Raising a lower bound with batches of operators: 6 electrons in 6 orbitals of carbodiimide

Carbodiimide (CH₂N₂, SMILES N=C=N, with its heavy atoms numbered from the left). Bond lengths in Å: N1–C, C–N3 1.20. We keep 6 electrons in 6 localized RHF/def2-SVP orbitals, and freeze the other 16. Filled in the mean field: 1 = σ(N1–C), 2 = π(N1–C), 3 = π(C–N3). Empty: 4 = π*(N1–C–N3), 5 = π*′(N1–C–N3), 6 = σ*(N1–C).

Let a_p and b_p remove an up and a down electron from orbital p, and E_pq = a_p†a_q + b_p†b_q. Then H = Σ h_pq E_pq + ½ Σ (pq|rs) (E_pq E_rs − δ_qr E_ps) is defined by these rounded integrals, with h_pq = h_qp and (pq|rs) = (qp|rs) = (rs|pq). Any others are set to zero. That can drop small repulsion integrals, apart from their mean field, which we add to h. With that and the rounding, this H is only a model of the active space. Energies are in millihartree.
h11 = −3783, h22 = −2740, h33 = −2309, h44 = −2309, h55 = −2292, h66 = −2171, h13 = 22, h16 = −55, h23 = 7, h24 = 20, h25 = 24, h34 = 198, h35 = −209, h36 = 20, h45 = −46, h46 = −15, h56 = 39
(11|11) = 843, (11|22) = 596, (11|33) = 340, (11|44) = 517, (11|55) = 521, (11|66) = 766, (22|22) = 553, (22|33) = 291, (22|44) = 438, (22|55) = 442, (22|66) = 583, (33|33) = 553, (33|44) = 438, (33|55) = 442, (33|66) = 347, (44|44) = 519, (44|55) = 483, (44|66) = 526, (55|55) = 528, (55|66) = 527, (66|66) = 761
(12|12) = 81, (14|14) = 27, (15|15) = 27, (16|16) = 160, (24|24) = 62, (25|25) = 68, (26|26) = 36, (34|34) = 62, (35|35) = 68, (45|45) = 26, (46|46) = 43, (56|56) = 42
(11|16) = 45, (11|24) = 14, (11|25) = 15, (11|34) = −75, (11|35) = 78, (11|36) = −10, (11|45) = 23, (11|56) = 20, (22|16) = 64, (22|24) = 48, (22|25) = 51, (22|34) = −49, (22|35) = 52, (22|45) = 37, (22|56) = 10, (33|16) = −54, (33|24) = −49, (33|25) = −52, (33|34) = 48, (33|35) = −51, (33|45) = −37, (44|16) = −37, (44|24) = −32, (44|25) = −25, (44|34) = −32, (44|35) = 25, (55|12) = 12, (55|15) = −10, (55|16) = −36, (55|24) = −24, (55|25) = −33, (55|34) = −24, (55|35) = 33, (55|56) = 18, (66|16) = 52, (66|24) = 21, (66|25) = 21, (66|34) = −73, (66|35) = 77, (66|36) = −10, (66|45) = 24, (66|56) = 12
(12|26) = 10, (12|46) = 37, (12|56) = 38, (13|46) = 11, (13|56) = −11, (14|26) = 19, (14|46) = −18, (15|26) = 19, (15|56) = −18, (16|24) = 73, (16|25) = 76, (16|26) = −12, (16|34) = 15, (16|35) = −15, (16|45) = 14, (24|25) = 56, (34|35) = −56, (36|46) = −11, (36|56) = 11

E₀ is the lowest energy of this finite-basis H for 6 electrons with total spin 0. ⟨H⟩ is linear in the moments γ_pq = ⟨E_pq⟩ and Γ(pq|rs) = ⟨E_pq E_rs⟩ − δ_qr γ_ps, the spin-free one- and two-electron reduced density matrices (RDMs). As H is real, we can take the state to be real, with γ_pq = γ_qp and Γ(pq|rs) = Γ(rs|pq) = Γ(qp|sr). Minimizing ⟨H⟩ over all values of the moments that meet a chosen set of necessary conditions is a semidefinite program, and gives a lower bound (the variational 2-RDM method, or bootstrap).

Our operators are the excitations E_pq, the triplet excitations M_pq = √6 b_p†a_q, the singlet pairs S_pq = b_q a_p + b_p a_q, the triplet pairs T_pq = √6 a_q a_p, the hole pairs S† and T†, and c_p = √2 a_p and c†. The square roots only clear fractions. Averaging a state over all directions of its spin leaves γ and Γ unchanged, so we always do so, for trial states too. Then γ and Γ determine the averages of our operators' products.

The N-representability conditions that we impose are:
- Sum rules, two for the number of electrons and one for the total spin: Σ γ_pp = 6, Σ_r Γ(pq|rr) = 5γ_pq and Σ_r Γ(pr|rq) = −γ_pq.
- Box bounds: 0 ≤ γ_pp ≤ 2, 0 ≤ Γ(pp|qq) ≤ 4, and any other γ is within ±1 and Γ within ±2.
- ⟨A†A⟩ ≥ 0 for each single operator A above.
- The square O†O has ⟨O†O⟩ ≥ 0 for every real combination O of the operators in a chosen basis, so that their moment matrix ⟨A†B⟩ is positive semidefinite. It has a block for each type of operator, and the constant 1 counts as type E. Complete blocks give the P (S, T), Q (S†, T†) and G (E, M) conditions.

This H is small enough to diagonalize, so we do that first. To make a trial state, we take the main kets of the exact lowest state, and optimize and round their amplitudes. This trial state, which we don't normalize, gives an upper bound. In its kets, pq creates the singlet pair a_p†b_q† + a_q†b_p†, and pp creates a_p†b_p†.
ψ = 200|11 22 33⟩ − 12|11 22 44⟩ − 12|11 22 55⟩ + 11|11 22 45⟩ − 11|11 33 44⟩ − 11|11 33 55⟩ − 10|11 33 45⟩ − 9|22 33 66⟩ − 4|11 25 33⟩ − 4|16 24 33⟩ − 4|16 25 33⟩ + 3|11 22 35⟩ − 3|11 24 33⟩ − 3|11 33 66⟩ − 2|11 22 34⟩ + 2|11 44 55⟩ + 2|12 33 46⟩ + 2|12 33 56⟩ − 2|22 33 44⟩ − 2|22 33 55⟩ − |12 33 66⟩ − |16 22 34⟩ + |16 22 35⟩ + |16 24 55⟩ + |16 25 44⟩ + |33 45 66⟩
Its energy is U ≈ −11018.621, and its correlation energy, counted from its first ket, is 50. The orbitals hold 1.99, 1.97, 1.97, 0.03, 0.03 and 0.01 electrons. By the gap we mean U minus the lower bound, and by a gain or loss a rise or fall of the lower bound. We also solve with complete blocks beforehand, and use that bound and E₀ to judge our progress and decide when to stop.

We start with these operators in the basis:
Complete blocks: E, M
The bound is then −11033.89.

For a large molecule, one solve for each operator is too slow, so here we add batches of up to 8. A candidate is an operator or small group that would give its block a negative eigenvalue at the minimizer, and its square is that of the lowest eigenvector. In each round we shortlist up to 80 candidates, by cheap estimates that use ψ. Choices are made before rounding, and ties or very near ties are broken arbitrarily. Gains, losses and computed bounds follow from the rounded gaps, so a very small gain or loss shows as zero. Moments, matrix entries, weights and other diagnostics are each rounded from unrounded values, so they can disagree in the last digits, or show as zero when small. Numbers are computed in floating point unless they are called proved. Proved bounds are rounded outwards, and the windows between them come from the printed numbers, as do percentages. By the minimizer we mean the optimal moments, taken near their analytic centre if they aren't unique.

If a square averages to −v at the minimizer, forcing it up to zero should raise the bound by about kv²/2, where k is its stiffness. A new operator often gains more than that, since it allows other squares too. One extra solve gives the stiffness of every square: 1/k = gᵀ(∇²Φ)⁻¹g, where g is the gradient of that average with respect to the independent moments, and Φ = −μ Σ log det is the interior-point solver's barrier, summed over the blocks and scalar inequalities, at the central path's point with μ = gap/200.

Candidates can overlap, if they push the minimizer the same way. With C_ij = g_iᵀ(∇²Φ)⁻¹g_j, the overlap of two is C_ij/√(C_ii C_jj), and a batch's joint estimate is the maximum of w·v − wᵀCw/2 over weights w ≥ 0. We fill batches in several ways: by violation per operator, by estimate per operator, by whatever adds most to the joint estimate per operator, and by estimate within each of the two most promising blocks, if that gives a full batch that is new. To offset the factors √6, we divide the violations in blocks M, T and T† by 3 before comparing them. We then solve again for each batch and keep the best. The gains of single candidates and pairs are shown only for comparison, and the pairs are mostly those with the lowest and highest overlaps.

The dual solution is a certificate: it writes ⟨H⟩ as the bound plus nonnegative terms, such as weighted squares. A term's slack is its value in ψ, so the slacks add up to the gap and show where the bound, or ψ, falls short. In a tight certificate, an operator's square can therefore have a large weight only if the operator nearly annihilates ψ. A certificate's split into squares isn't unique, so squares that we quote in different places can come from different splits.

Round 1. The gap is 15.27.
Terms with most slack, taking at most one from each block: the square of E33 + 0.72 E55 + 0.7 E44 − 2.85 + … with weight 290 has 3.0; the square of M35 + 0.9 M12 + 0.66 M34 + 0.66 M25 + … with weight 5.5 has 1.3.
The off-diagonal moments that lower the minimizer's energy most, relative to ψ, are Γ(25|25) = −0.26 (−0.11 in ψ; coefficient 68 in ⟨H⟩, counting every term with this moment), Γ(35|35) = −0.27 (−0.12 in ψ; coefficient 68 in ⟨H⟩), Γ(24|24) = −0.26 (−0.11 in ψ; coefficient 62 in ⟨H⟩) and Γ(34|34) = −0.27 (−0.12 in ψ; coefficient 62 in ⟨H⟩).
The candidates in any of the batches:
add | lowest eigenvector of the enlarged matrix | eigenvalue −v | eigenvector's square in ψ | k | kv²/2 | gain
S22, S33, S44, S55 | 0.7 S44 + 0.7 S55 + 0.2 S33 + 0.2 S22 | −0.20 | 0.076 | 190 | 3.8 | 3.84
S34, S66 | 0.8 S34 − 0.6 S66 | −0.011 | 0.013 | 1100 | 0.07 | 0.11
S22†, S33†, S44†, S55† | 0.7 S22† + 0.7 S33† + 0.2 S44† + 0.2 S55† | −0.20 | 0.076 | 100 | 2.0 | 3.06
S33†, S44†, S55† | S33† + 0.1 S44† + 0.1 S55† | −0.070 | 0.065 | 720 | 1.8 | 1.28
T34†, T35† | 0.7 T34† − 0.7 T35† | −0.0023 | 0.00024 | 2400 | 0.01 | 0.01
Some pairs of them:
one | other | overlap | gain from both
S22, S33, S44, S55 | S22†, S33†, S44†, S55† | 0.58 | 3.84
S22, S33, S44, S55 | S33†, S44†, S55† | 0.66 | 3.84
S34, S66 | S33†, S44†, S55† | 0.06 | 1.38
S33†, S44†, S55† | T34†, T35† | −0.23 | 1.31
The batches:
filled by | candidates | sum of estimates | joint estimate | gain
most violated | S22, S33, S44, S55; S22†, S33†, S44†, S55† | 5.8 | 3.9 | 3.84
highest estimates | S22, S33, S44, S55; S33†, S44†, S55† | 5.6 | 3.8 | 3.84
best joint estimate | S22, S33, S44, S55; T34†, T35†; S34, S66 | 3.88 | 3.8 | 4.11
We keep S22, S33, S34, S44, S55, S66, T34† and T35†. The new certificate has S33 in the square of S55 + 0.88 S44 + 0.16 S33 + 0.15 S22 + …, with weight 15.

Round 2. The gap is 11.16.
Terms with most slack: the square of E33 − 0.71 E16 + 0.68 E55 − 2.7 + … with weight 315 has 1.6; the square of M15 − 0.97 M14 − 0.72 M13 − 0.24 M36 + … with weight 15 has 1.4.
Off the diagonal, the energy is lowered most by Γ(16|16) = −0.14 (−0.09 in ψ; coefficient 160 in ⟨H⟩), Γ(35|35) = −0.17 (−0.12 in ψ; coefficient 68 in ⟨H⟩) and Γ(34|34) = −0.17 (−0.12 in ψ; coefficient 62 in ⟨H⟩).
The candidates in any of the batches:
add | eigenvector | −v | in ψ | k | kv²/2 | gain
S11 | 0.6 S66 + 0.6 S55 + 0.6 S44 + 0.1 S11 + … | −0.046 | 0.028 | 2000 | 2.1 | 2.06
S24 | 0.7 S55 + 0.6 S44 − 0.3 S24 + 0.1 S33 + … | −0.0015 | 0.010 | 3000 | <0.01 | 0.02
S25 | 0.6 S55 + 0.6 S44 − 0.3 S66 − 0.3 S25 + … | −0.0014 | 0.010 | 2100 | <0.01 | 0.01
S35 | 0.7 S66 + 0.6 S35 − 0.4 S34 + 0.06 S44 + … | −0.014 | 0.0088 | 1400 | 0.14 | 0.18
S36 | 0.7 S66 − 0.6 S36 − 0.5 S34 − 0.03 S33 + … | −0.0019 | 0.014 | 3500 | 0.01 | 0.03
S45 | 0.8 S45 + 0.6 S66 − 0.2 S34 + 0.1 S55 + … | −0.0067 | 0.0052 | 2400 | 0.05 | 0.12
S46 | 0.5 S55 + 0.5 S66 + 0.5 S44 + 0.2 S46 + … | −0.00047 | 0.013 | 6200 | <0.01 | 0.01
S56 | 0.7 S55 + 0.6 S44 + 0.3 S56 + 0.3 S66 + … | −0.0015 | 0.010 | 3100 | <0.01 | 0.01
S11†, S33†, S44†, S55† | 0.7 S11† + 0.6 S33† + 0.1 S44† + 0.1 S55† | −0.042 | 0.038 | 450 | 0.40 | 0.91
S11†, S44†, S66† | S11† + 0.07 S66† + 0.06 S44† | −0.014 | 0.014 | 5300 | 0.52 | 0.75
S14†, S15† | 0.7 S14† − 0.7 S15† | −0.00045 | 0.010 | 22000 | <0.01 | 0.01
S22†, S34†, S35† | 0.7 S35† − 0.7 S34† − 0.3 S22† | −0.0036 | 0.0059 | 640 | <0.01 | 0.00
T16† | 0.7 T35† − 0.7 T34† − 0.1 T16† | −0.000048 | 0.00026 | 9500 | <0.01 | 0.00
Some pairs of them:
one | other | overlap | gain from both
S24 | S25 | 0.80 | 0.02
S24 | S45 | −0.14 | 0.15
S45 | S56 | −0.08 | 0.13
S46 | S56 | 0.46 | 0.02
The batches:
filled by | candidates | sum of estimates | joint estimate | gain
most violated | S11; S35; S11†, S33†, S44†, S55†; S45; S36 | 2.70 | 2.5 | 3.34
highest estimates | S11; S11†, S44†, S66†; S35; S45; S36; S56 | 2.82 | 2.4 | 3.63
best joint estimate | S11; S45; S35; S11†, S33†, S44†, S55†; T16† | 2.69 | 2.5 | 3.48
block S only | S11; S35; S45; S36; S56; S24; S25; S46 | 2.30 | 2.4 | 3.47
block S† only | S11†, S44†, S66†; S22†, S34†, S35†; S14†, S15† | 0.52 | 0.50 | 0.97
We keep S11, S35, S36, S45, S56, S11†, S44† and S66†. To see why S66 and S11 go together, note that S66|22 33 66⟩ = S11|11 22 33⟩. These kets have amplitudes −9 and 200 in ψ, so they cancel in S66 + 0.045 S11. Its square averages to 0.0013 in ψ, against 0.0091 for S66 alone. The new certificate has S11 in the square of S66 + 0.67 S55 − 0.64 S45 + 0.56 S44 + 0.11 S11 + …, with weight 52, and its cross terms with S11 supply 12 of the coefficient 27 of Γ(14|14) in ⟨H⟩.

Round 3. The gap is 7.53.
Terms with most slack: the square of E33 + 0.61 E44 + 0.6 E55 − 2.44 + … with weight 359 has 1.8; the square of S45 − 0.98 S55 − 0.84 S44 − 0.55 S66 + … with weight 40 has 0.8; the square of M66 + 0.74 M11 + 0.5 M55 + 0.22 M25 + … with weight 41 has 0.5.
Off the diagonal, the energy is lowered most by Γ(16|16) = −0.109 (−0.088 in ψ; coefficient 160 in ⟨H⟩), Γ(35|35) = −0.16 (−0.12 in ψ; coefficient 68 in ⟨H⟩), Γ(34|34) = −0.16 (−0.12 in ψ; coefficient 62 in ⟨H⟩) and γ34 = −0.021 (−0.017 in ψ; coefficient 396 in ⟨H⟩).
The candidates in any of the batches:
add | eigenvector | −v | in ψ | k | kv²/2 | gain
S16 | 0.5 S55 + 0.5 S44 − 0.5 S16 − 0.5 S45 + … | −0.0036 | 0.0083 | 7700 | 0.05 | 0.11
S24 | 0.5 S55 − 0.5 S24 + 0.5 S44 − 0.4 S45 + … | −0.0067 | 0.011 | 1400 | 0.03 | 0.05
S25 | 0.5 S25 − 0.5 S55 − 0.5 S44 + 0.4 S45 + … | −0.0056 | 0.010 | 1500 | 0.02 | 0.04
S13† | S11† − 0.2 S13† + 0.05 S66† + 0.03 S44† | −0.00018 | 0.0026 | 40000 | <0.01 | 0.01
S22† | S11† + 0.2 S22† + 0.06 S66† + 0.04 S44† | −0.0013 | 0.0051 | 11000 | 0.01 | 0.03
S22†, S33†, S55† | 0.6 S33† + 0.6 S11† + 0.5 S22† + 0.1 S55† + … | −0.026 | 0.0091 | 150 | 0.05 | 0.55
S25† | S11† + 0.2 S25† + 0.05 S66† + 0.03 S44† | −0.00085 | 0.0031 | 8300 | <0.01 | 0.01
S33† | 0.9 S11† − 0.3 S33† + 0.06 S66† | −0.0032 | 0.0047 | 1500 | 0.01 | 0.02
S34† | 0.9 S11† + 0.4 S34† + 0.05 S66† + … | −0.0025 | 0.0047 | 2000 | 0.01 | 0.02
S35† | 0.9 S11† − 0.5 S35† + 0.05 S66† + … | −0.0039 | 0.0050 | 2000 | 0.02 | 0.04
S45† | S11† + 0.05 S66† + 0.03 S44† − 0.03 S45† | −0.0012 | 0.0039 | 45000 | 0.03 | 0.06
S55† | S11† + 0.05 S66† + 0.04 S55† + 0.03 S44† | −0.0061 | 0.0057 | 14000 | 0.26 | 0.34
T16, T24, T25 | 0.7 T16 + 0.5 T24 + 0.5 T25 | −0.0040 | 0.00025 | 16000 | 0.13 | 0.19
T16† | 0.7 T16† − 0.5 T35† + 0.5 T34† | −0.0075 | 0.0012 | 4400 | 0.12 | 0.09
Some pairs of them:
one | other | overlap | gain from both
S24 | S25 | 0.84 | 0.05
S22† | T16, T24, T25 | −0.51 | 0.37
S33† | T16, T24, T25 | 0.00 | 0.21
S34† | S35† | 0.61 | 0.04
The batches:
filled by | candidates | sum of estimates | joint estimate | gain
most violated | S22†, S33†, S55†; S24; S25; S35†; S16; S34† | 0.18 | 0.16 | 0.86
highest estimates | S55†; T16†; S16; T16, T24, T25; S45†; S24 | 0.62 | 0.69 | 0.85
best joint estimate | S55†; T16†; S16; T16, T24, T25; S22†; S24 | 0.60 | 0.78 | 1.37
block S† only | S55†; S45†; S35†; S22†; S33†; S34†; S25†; S13† | 0.34 | 0.28 | 0.86
We keep S16, S24, S22†, S55†, T16, T24, T25 and T16†. Since S24 takes an electron from the nearly empty π*(N1–C–N3), it nearly annihilates ψ, and its square averages to only 0.019 there. The new certificate has S24 in the square of S55 + 0.89 S44 + 0.85 S66 − 0.21 S24 + …, with weight 22, and its cross terms with S24 supply −16 of the coefficient −64 of Γ(24|44) in ⟨H⟩.

With 24 operators added, the bound is −11024.78 and the gap is 6.16. We stop here, because little is left to gain in this way.

To judge what completing one block would gain, we can add up kv²/2 over the negative eigenvectors that it would have at the last minimizer:
block | lowest eigenvalue | Σ kv²/2 | gain
S | −0.0036 | 0.03 | 0.09
S† | −0.042 | 0.13 | 0.66
T | −0.0017 | <0.01 | 0.08
T† | −0.0018 | 0.04 | 0.05
Completing every block, which gives all of P, Q and G, would leave a gap of 5.22. Adding the T1 and T2 conditions as well, ⟨O†O + OO†⟩ ≥ 0 for every cubic O, would leave 1.534.

The sum-of-squares certificate for the conditions that we chose, rounded to rational numbers and verified in exact arithmetic, proves E₀ ≥ −11024.79. These are some of its main squares:
weight | operator | slack
694 | E16 + 0.16 E25 + 0.16 E24 + 0.08 E22 + … | 0.7
415 | E33 + 0.65 E55 + 0.64 E44 − 2.59 + … | 1.4
100 | S45 − 0.3 S55 − 0.29 S44 − 0.09 S33 + … | 0.1
93 | E25 + 0.93 E24 + 0.43 E22 − 0.78 + … | 0.4
77 | E35 − 0.93 E34 + 0.29 E22 − 0.63 + … | 0.2
75 | M16 + 0.48 M25 + 0.45 M24 + 0.2 M44 + … | 0.3
Since E16 puts an electron into the nearly full σ(N1–C), it nearly annihilates ψ, and its square averages to only 0.014 there.
Note that S45|11 22 45⟩ = S33|11 22 33⟩. These kets have amplitudes 11 and 200 in ψ, so they cancel in S45 − 0.055 S33. Its square averages to 0.010 in ψ, against 0.022 for S45 alone.

With the trial state, we have proved −11024.79 ≤ E₀ ≤ −11018.62, a window of 6.17, or 12% of ψ's correlation energy. Our earlier diagonalization gave E₀ ≈ −11020.09, so the lower bound is off by 4.70 and the upper by 1.47.